Lower bounds from spin-reflection positivity for [6]radialene in the Hubbard model

The molecule is C₁₂H₁₂, with the SMILES C=C1C(=C)C(=C)C(=C)C(=C)C1=C. Its 12 carbons, numbered in that order, have one π orbital each, and the 12 bonds are 1–2–3–4, 5–6, 7–8, 9–10, 11–12, 2–11, 3–5, 5–7, 7–9 and 9–11. The Hamiltonian is H = −Σ tᵢⱼhᵢⱼ + U Σ nᵢ↑nᵢ↓, where hᵢⱼ = Σσ (c†ᵢσ cⱼσ + h.c.) hops along a bond. The hopping tᵢⱼ is 0.9 on 2–3, 2–11, 3–5, 5–7, 7–9 and 9–11, and 1.1 on the other bonds, with U = 1.

E(M) is the lowest energy of this finite lattice model with 12 π electrons and Sᶻ = M, that is, with total spin at least M. We certify these energies and the spin gap.

Bounds are rounded outwards (lower ones down, upper ones up), unless marked ≈. Differences and percentages come from the printed numbers, and errors marked < are rounded up.

Atoms 1, 3, 6, 7, 10 and 11 form one sublattice, against six in the other, and we start from half the difference, M = 0. Exchange particles and holes for the down spins, with a sign on one sublattice. A state becomes a 924×924 matrix W, indexed by the occupations a of six up electrons and b of six down holes. H acts as L(W) = TW + WT + D∘W, where T is the spinless hopping, ∘ multiplies entries, and D(a, b) = 6 − a·b. The cross term is minus a Gram matrix.

Replacing a Hermitian W by |W| can't raise that term and changes no other, so some lowest state has W₀ ⪰ 0 (Lieb). If W ≻ 0 and L(W) ⪰ eW, then E(0) tr(W₀W) = tr(W₀L(W)) ≥ e tr(W₀W). This matrix form of Barta's bound needs only 924×924 factorizations for 853,776 amplitudes. The Hückel levels are ±2.3213, ±1.6385 (twice), ±0.7385 (twice) and ±0.5213. W = 1 has L(W) = 2T, so the lowest six give e ≈ 2×(−7.5966) = −15.1932. The best determinant found gives −12.19295 and a converged Lanczos vector −12.46115. Errors below are measured from the latter, as shares of the correlation energy between the two, 0.26820.

The matrix exp(−βT) is a projected spin-density-wave state, and multiplying its entries by exp(−gD), a Gutzwiller factor, keeps it positive. With tr W² = 1 and δ = 10⁻⁷ added to the diagonal, the largest e and the Rayleigh quotient bracket E(0) (a dash is below −100):

β | g = 0 | g = 0.05 | g = 0.1 | g = 0.2 | g = 0.3
0.3 | [−13.7, −6.6] | [−13.8, −6.3] | [−13.8, −6.1] | [−13.9, −5.6] | [−14.0, −5.2]
0.5 | [−13.15, −9.1] | [−13.21, −8.8] | [−13.27, −8.6] | [−13.38, −8.2] | [−13.5, −7.7]
0.7 | [−12.85, −10.4] | [−12.90, −10.3] | [−12.96, −10.2] | [−13.08, −9.8] | [−13.19, −9.4]
1.5 | [–, −12.12] | [−35, −12.16] | [−17.1, −12.17] | [−12.61, −12.11] | [−12.73, −11.93]
3 | [–, −12.22] | [−54, −12.32] | [−30, −12.393] | [−18.3, −12.439] | [−16.2, −12.367]
10 | [–, −12.19] | [–, −12.29] | [–, −12.373] | [–, −12.431] | [–, −12.369]

The best lower bound here, at β = 1.5 and g = 0.2, errs by 55%, and the best upper bound, at β = 3 and g = 0.2, by 8.3%. The latter state's own lower bound is worse than that of W = 1. Lanczos vectors grown from W = 1 needn't be positive, so δ is tuned for their lower bounds.

steps | least eigenvalue of W | δ | E(0) ≥ | error | E(0) ≤ | error
4 | −0.05 | 0.1 | −13.79 | 495% | −9.173 | >1000%
8 | −0.01 | 0.1 | −12.78 | 119% | −12.062 | 149%
12 | −0.004 | 0.1 | −12.72 | 97% | −12.4546 | 2.4%
16 | −2×10⁻⁴ | 0.01 | −12.67 | 78% | −12.46104 | 0.041%
24 | −3×10⁻⁶ | 3×10⁻⁵ | −12.501 | 15% | −12.46115 | <0.004%

After 57 Lanczos steps, W's eigenvalues begin 0.967, 0.130, 0.112, 0.112 and 0.085, and 79 of the 924 are below 10⁻⁷. With δ = 10⁻⁷ it proves −12.46117 ≤ E(0) ≤ −12.46115, in 9.0 s. Other sectors go the same way.

M | size of W | free electrons | E(M) ≥ | E(M) ≤ | E(M) − E(M − 1)
0 | 924 | −15.1932 | −12.4612 | −12.4611 | –
1 | 792 | −14.1506 | −11.5385 | −11.5383 | [0.9226, 0.9229]
2 | 495 | −12.6736 | −10.4081 | −10.4080 | [1.1302, 1.1305]
3 | 220 | −11.1966 | −9.2393 | −9.2392 | [1.1687, 1.1689]
4 | 66 | −7.9196 | −6.5415 | −6.5414 | [2.6977, 2.6979]
5 | 12 | −4.6426 | −3.7974 | −3.7973 | [2.7440, 2.7442]
6 | 1 | 0.0000 | 0.0000 | 0.0000 | [3.7973, 3.7974]

So the ground state is a singlet, and the lowest state of higher spin is 0.9226 to 0.9229 above it, against 1.0426 for free electrons.